Heat-bath dynamics of a lattice gas with excluded distances

Each site of an infinite chain is empty (0) or holds a particle (1). There may be no pair of particles at distance 3. A configuration's weight has a factor 1/3 for each particle and 1/2 for each pair of particles at distance 1. At rate 1 each site is redrawn given all the others. Bound the generator's gap Δ in equilibrium.

All bounds are rounded outwards (lower ones down, upper ones up). The percentage width comes from the printed bounds, as does the percentage after “at least”, which is rounded down.

Minus the generator is H = Σhᵢ, with projectors hᵢ = 1 − (conditional average over site i). In each context, with a dot for that site, the odds of 0:1 are
3:1 in 000·000 000·010 010·000 010·010
6:1 in 000·100 000·110 001·000 011·000
12:1 in 001·100
Elsewhere its value is forced.
The moves connect all fillings of 4 or more sites, so only constants are invariant.

Path coupling gives Δ ≥ κ if a one-site difference between two copies always heals faster, by κ, than it spreads. It spreads to a neighbour at the difference of that neighbour's two flip rates. The worst contexts, one for each net rate:
context | healing rate | spreading rates at offsets −3,−2,−1,1,2,3 | net
000000·000101 | 1 | 1/4, 0, 3/28, 0, 0, 0 | 9/14
000000·010000 | 1 | 1/4, 0, 0, 6/91, 0, 1/7 | 197/364
000000·000001 | 1 | 1/4, 0, 3/28, 3/28, 0, 0 | 15/28
000000·000100 | 1 | 1/4, 0, 3/28, 0, 0, 1/7 | 1/2
000000·000000 | 1 | 1/4, 0, 3/28, 3/28, 0, 1/4 | 2/7
So Δ ≥ 2/7.

On 2 free sites (in parentheses) between fixed ones, the nonzero blocks of H are
000(00,01,10,11)000: [[14,−7,−7,0], [−21,25,0,−4], [−21,0,25,−4], [0,−24,−24,48]]/28, eigenvalues 0, 25/28, 31/28, 2
000(00,10)001 (and 17 more with this spectrum): [[1,−1], [−3,3]]/4, eigenvalues 0, 1
000(00,01,10,11)100 (and 1 more with this spectrum): [[143,−52,−91,0], [−312,364,0,−52], [−273,0,301,−28], [0,−312,−336,648]]/364, characteristic polynomial x(x − 2)(1274x² − 2548x + 1265), eigenvalues 0, 0.916, 1.08, 2

On 3 free sites, the slowest blocks of H are
000(000,001,010,011,100,101,110,111)000: [[273,−91,−91,0,−91,0,0,0], [−273,416,0,−52,0,−91,0,0], [−273,0,377,−52,0,0,−52,0], [0,−312,−312,676,0,0,0,−52], [−273,0,0,0,416,−91,−52,0], [0,−273,0,0,−273,574,0,−28], [0,0,−312,0,−312,0,676,−52], [0,0,0,−312,0,−336,−312,960]]/364, eigenvalues 0, 0.855, 1, 1.14, 1.88, …
000(000,010,100,110)001 (and 1 more with this spectrum): [[14,−7,−7,0], [−21,25,0,−4], [−21,0,25,−4], [0,−24,−24,48]]/28, eigenvalues 0, 25/28, 31/28, 2
000(000,001,100,101)010 (and 2 more with this spectrum): [[2,−1,−1,0], [−3,4,0,−1], [−3,0,4,−1], [0,−3,−3,6]]/4, eigenvalues 0, 1 (×2), 2
000(000,001,010,011)100 (and 3 more with this spectrum): [[143,−52,−91,0], [−312,364,0,−52], [−273,0,301,−28], [0,−312,−336,648]]/364, characteristic polynomial x(x − 2)(1274x² − 2548x + 1265), eigenvalues 0, 0.916, 1.08, 2

A short certificate, checked exactly, is M = 0.5{h₁,h₂} + 0.5{h₃,h₄} + 0.5{h₁,h₃} + 0.5{h₂,h₄} + {h₁,h₄} + ΣᵢΣ_P aᵢ(P) Pᵢ ≥ 0, where h = ΣP, with one projector P for each context:
context | a₁, a₂, a₃, a₄ | 1 − Σa
000·000 | 0.3, 0.01, 0.01, 0.3 | 0.38
000·010 | 0.15, 0.2, 0.01, 0.26 | 0.38
000·100 | 0.3, 0, 0.15, 0.17 | 0.38
000·110 | 0.55, −0.1, 0.03, 0.14 | 0.38
001·000 | 0.2, 0.2, 0.01, 0.21 | 0.38
001·100 | 0.15, 0.15, 0.15, 0.17 | 0.38
010·000 | 0.3, 0.01, 0.2, 0.11 | 0.38
010·010 | 0.2, 0.2, 0.17, 0.05 | 0.38
011·000 | 0.2, 0.05, −0.1, 0.47 | 0.38
The anticommutators have total weight 1 at each distance up to 3, as in H², and farther terms commute and have products ≥ 0. So the translates of M add up to at most H² − 0.38H, and Δ ≥ 0.38.

The transfer matrix on 000, 001, 010, 011, 100, 101, 110, 111 is [[6,2,0,0,0,0,0,0], [0,0,6,1,0,0,0,0], [0,0,0,0,6,2,0,0], [0,0,0,0,0,0,6,1], [6,0,0,0,0,0,0,0], [0,0,6,0,0,0,0,0], [0,0,0,0,6,0,0,0], [0,0,0,0,0,0,6,0]]/6. From 324x⁸ − 324x⁷ − 108x⁶ + 108x⁵ − 108x⁴ − 18x³ − 3x² + 6x + 1 = 0 its top eigenvalue is 1.246, with left vector (1, 0.2676, 0.2736, 0.03580, 0.2457, 0.07320, 0.03258, 0.004790) and right (1, 0.7372, 0.8207, 0.5865, 0.8027, 0.6588, 0.6444, 0.5173). Unrounded, these give P(0000) = 0.4690, P(0001) = 0.1152, P(0010) = 0.1030, P(0011) = 0.0123, P(0100) = 0.1030, P(0101) = 0.0282, P(0110) = 0.0108, P(0111) = 0.0014, P(1000) = 0.1152, P(1010) = 0.0282, P(1100) = 0.0123, P(1110) = 0.0014.

Upper bounds. A test function Σₓe^(ikx)uₓ gives Δ ≤ f/S, its Dirichlet form over its variance, per site. Below, [w] is 1 where the string w occurs and 0 elsewhere. For u = [0] at k = π, f sums probability × rate × |change|² over one direction of each move that contributes: 0(1→0)0 0.131 × 3/4 × 1; 0(1→0)1 0.0123 × 6/7 × 1; 1(1→0)0 0.0123 × 6/7 × 1; 1(1→0)1 0.00145 × 12/13 × 1. S is the Fourier sum of the covariances at all distances, and both come from unrounded values. The best few distinct bounds from each length of string, with k the best multiple of π/2 or π/3 for each u:
u | mean | covariance at distance 0, 1, … | k | S | f | Δ ≤
[0] | 0.843 | 0.132, −0.0110, 0.00493 | π | 0.2410 | 0.1207 | 0.501
[00] | 0.699 | 0.210, 0.0950, −0.0203 | π/3 | 0.425 | 0.316 | 0.744
[01] | 0.143 | 0.123, −0.0206, 0.00760 | π | 0.252 | 0.142 | 0.564
[000] | 0.584 | 0.243, 0.128, 0.0352 | π | 0.1272 | 0.08621 | 0.678
[010] | 0.131 | 0.114, −0.0172, 0.0110 | π | 0.2388 | 0.1223 | 0.513
[0010] | 0.103 | 0.0924, −0.0106, −0.0106, −0.0106 | π | 0.125 | 0.0851 | 0.681
Optimizing u on 4, 5, 6, 7, 9 sites (4, 6, 9, 18, 50 parameters, 0.09 s) gives Δ ≤ 0.4986, 0.4971, 0.4971, 0.4944, 0.4944 at k = π.

Lower bounds. Let εₘ be the least nonzero level of m consecutive terms with the worst fixed boundary. Terms more than 3 apart commute, so their products are ≥ 0, and ‖h‖ ≤ 1. Squaring the block and adding its translates, as Knabe did, then gives Δ ≥ (mεₘ − 3²)/(m − 3), which no length below makes positive. More flexibly, a semidefinite program makes Σᵢⱼhᵢhⱼ/(m − |i − j|) − γΣhᵢ/m + Y⊗1 − 1⊗Y ≥ 0 on the block, where Y acts on the excited states of m − 1 terms, within each class of strings that they connect. Over all translates Y cancels and only distant products are missing, so H² ≥ γH and Δ ≥ γ.
m | largest matrix | εₘ ≥ | that boundary | unknowns in Y | γ | seconds
4 | 12 | 0.7236 | 000…000 | 109 | 0.410 | 0.3
5 | 18 | 0.6709 | 000…000 | 341 | 0.426 | 0.4
6 | 27 | 0.6412 | 000…000 | 974 | 0.433 | 1
7 | 45 | 0.6150 | 000…000 | 2660 | 0.4898 | 8
8 | 75 | 0.5953 | 000…000 | 7198 | 0.4920 | 81
9 | 125 | 0.5814 | 000…000 | – | not run | 0.09

What mattered at m = 6. Each version of that inequality is limited by a worst block state (uncertified), whose products at distance 0, 1, … add up to about the best γ, in units of its energy.
version | % of its energy in the leading contexts | products by distance | γ
Y = 0 | 000·000: 61, 000·010: 9, 010·000: 9, 000·100: 9, the rest: 12 | 1.000, −0.173, 0.007, −0.438, 0.003, ≈0 | 0.398
no products beyond distance 3 | 000·000: 54, 000·010: 11, 010·000: 11, 000·100: 9, the rest: 15 | 1.000, −0.145, 0.005, −0.435 | 0.424
full | 000·000: 56, 000·010: 11, 010·000: 11, 000·100: 9, the rest: 13 | 1.000, −0.139, 0.004, −0.433, 0.0001, ≈0 | 0.433

So 0.4920 ≤ Δ ≤ 0.4944, a width of 0.49% of the upper bound. The level ε₉ exceeds Δ by at least 17%.